One electron on the bare nuclei of C₃H₆NOP (SMILES C=C(P)C(N)=O)

The 12 nuclei of C₃H₆NOP are fixed by this idealized Z-matrix, in bohr and degrees:
C1
C2 C1 2.55
P3 C2 3.5 C1 119
C4 C2 2.85 C1 118 P3 180
N5 C4 2.55 C2 116 C1 170
O6 C4 2.3 C2 124 C1 −10
H7 C1 2.05 C2 121 P3 180
H8 C1 2.05 C2 123 P3 0
H9 P3 2.65 C2 99 C1 35
H10 P3 2.65 C2 98 C1 130
H11 N5 1.9 C4 118 C2 −175
H12 N5 1.9 C4 122 C2 −10
One nonrelativistic electron in ℝ³ has H = −½Δ − Σ Zᵢ/rᵢ in atomic units. We enclose the deepest levels of this ion, C₃H₆NOP⁵³⁺.

Bounds are rounded outwards (lower ones down, upper ones up). Percentages come from the printed numbers.

Near a nucleus Z, the other 11 attract by Φ + U₁ + U₂ + …, where the multipole Uₗ has the angular mean square (Mₗrˡ)²/(2l+1), so M₁ is the field. Its 1s level should be near e = −Z²/2 − Φ. Distances are shown rounded, but all sums use them unrounded.
P3: Φ = 6/5.24 + 6/3.5 + 6/5.59 + 7/5.93 + 8/7.73 + 1/7.16 + 1/5.53 + 2×1/2.65 + 1/7.81 + 1/5.05 ≈ 7.551, so e ≈ −120.051. The fields, 0.49 from C2, 0.22 from C1, 0.20 from N5, 0.19 from C4 and 7 more, combine to M₁ = 1.17; M₂ = 0.176 and M₃ = 0.062.
O6: Φ = 6/5.36 + 6/4.55 + 15/7.73 + 6/2.3 + 7/4.20 + 1/4.79 + 1/7.40 + 1/9.08 + 1/7.91 + 1/4.61 + 1/5.92 ≈ 9.618, so e ≈ −41.618. The fields, 1.1 from C4, 0.40 from N5, 0.29 from C2, 0.25 from P3 and 7 more, combine to M₁ = 2.17; M₂ = 0.616 and M₃ = 0.225.

Cutting space into disjoint balls and their exterior, with Neumann conditions, lowers every level. For a nucleus alone in a ball of radius d, the slopes of hydrogen's regular s and p solutions at Zd give floors, in units of Z²: P (d = 1) has its first two levels above −0.501×225 and −0.126×225; O (d = 0.7) has its first two levels above −0.503×64 and −0.181×64; N (d = 0.7) has no level under −0.508×49; C (d = 0.7) has no level under −0.522×36; H (d = 0.5) has no level under −3.056. In P3's ball the others attract by at most Σ Z/(distance − 1) ≈ 6/4.24 + 6/2.5 + 6/4.59 + 7/4.93 + 8/6.73 + 1/6.16 + 1/4.53 + 2×1/1.65 + 1/6.81 + 1/4.05, which rounds up to 9.8. The exterior's potential is harmonic, so it is lowest on some ball's surface. For each ball, here are that attraction, the floors under its first two levels, and the floor under the potential on its surface.
ball | others | first | second | surface
C1 | 13.1 | −31.9 | – | −21.7
C2 | 16.8 | −35.6 | – | −25.4
P3 | 9.8 | −122.6 | −38.2 | −24.8
C4 | 17.6 | −36.4 | – | −26.2
N5 | 13.2 | −38.1 | – | −23.2
O6 | 11.9 | −44.1 | −23.5 | −23.4
H12 (the worst H) | 14.8 | −17.9 | – | −16.8
So at most 2 levels lie under ρ = −38.2, set by P3's second level, and the ground energy is at least −122.6, against −1458 for the united atom. The balls tried give no ρ a full hartree above the 1s levels of C and N, so those aren't enclosed.

With that count, Temple's lower bound lies about σ²/(−38.2 − e) under the energy of a trial function with variance σ². A plain 1s has σ² ≈ M₁²/Z² + 9M₂²/2Z⁴ + 45M₃²/Z⁶. The factor 1 + Σ Uₗ(1/(lZ²) + r/((l+1)Z)), over l ≤ L, cancels those multipoles and gains about 9M₁²/4Z⁴ + 15M₂²/2Z⁶ + 525M₃²/8Z⁸.
P3: σ² ≈ 1.17²/225 + 0.176²/11250 + 0.062²/253125 ≈ 0.0061, and with every remainder bounded it is at most 0.0061, costing 0.0061/81.9 = 7.4×10⁻⁵. Polarizing gains 6.1×10⁻⁵ + 2.0×10⁻⁸ + 9.8×10⁻¹¹, and leaves σ² ≤ 3.2×10⁻⁶, 4.3×10⁻⁸, 2.7×10⁻⁸ for L = 1, 2, 3.
O6: σ² ≈ 2.17²/64 + 0.616²/910 + 0.225²/5825 ≈ 0.074, and with every remainder bounded it is at most 0.074, costing 0.074/3.42 = 0.022. Polarizing gains 0.0026 + 1.1×10⁻⁵ + 2.0×10⁻⁷, and leaves σ² ≤ 0.00067, 6.7×10⁻⁵, 5.4×10⁻⁵ for L = 1, 2, 3.

Lehmann's method treats the 2 functions together: if (H−λ)(H−ρ) is negative on the span of m of them, m levels lie between λ and ρ. Terms between sites are bounded by Cauchy–Schwarz. This and Ritz's upper bounds take 0.2 s of interval arithmetic. The table has each level's enclosure without polarization, its widths before rounding as L grows, and the best enclosure.
level | near | L=0 | widths at L=1, 2, 3 | best | width/Φ
1 | P3 | [−120.050828, −120.050752] | 4×10⁻⁸, 5×10⁻¹⁰, 3×10⁻¹⁰ | [−120.050813252, −120.050813251] | 1×10⁻⁸%
2 | O6 | [−41.641, −41.618] | 0.0002, 2×10⁻⁵, 1×10⁻⁵ | [−41.62102, −41.62099] | 0.0003%

To more digits O6's e is in [−41.6183971, −41.6183970], so level 2 lies between 0.00259 and 0.00263 below it. The balls' −122.6 was 2.1% too low.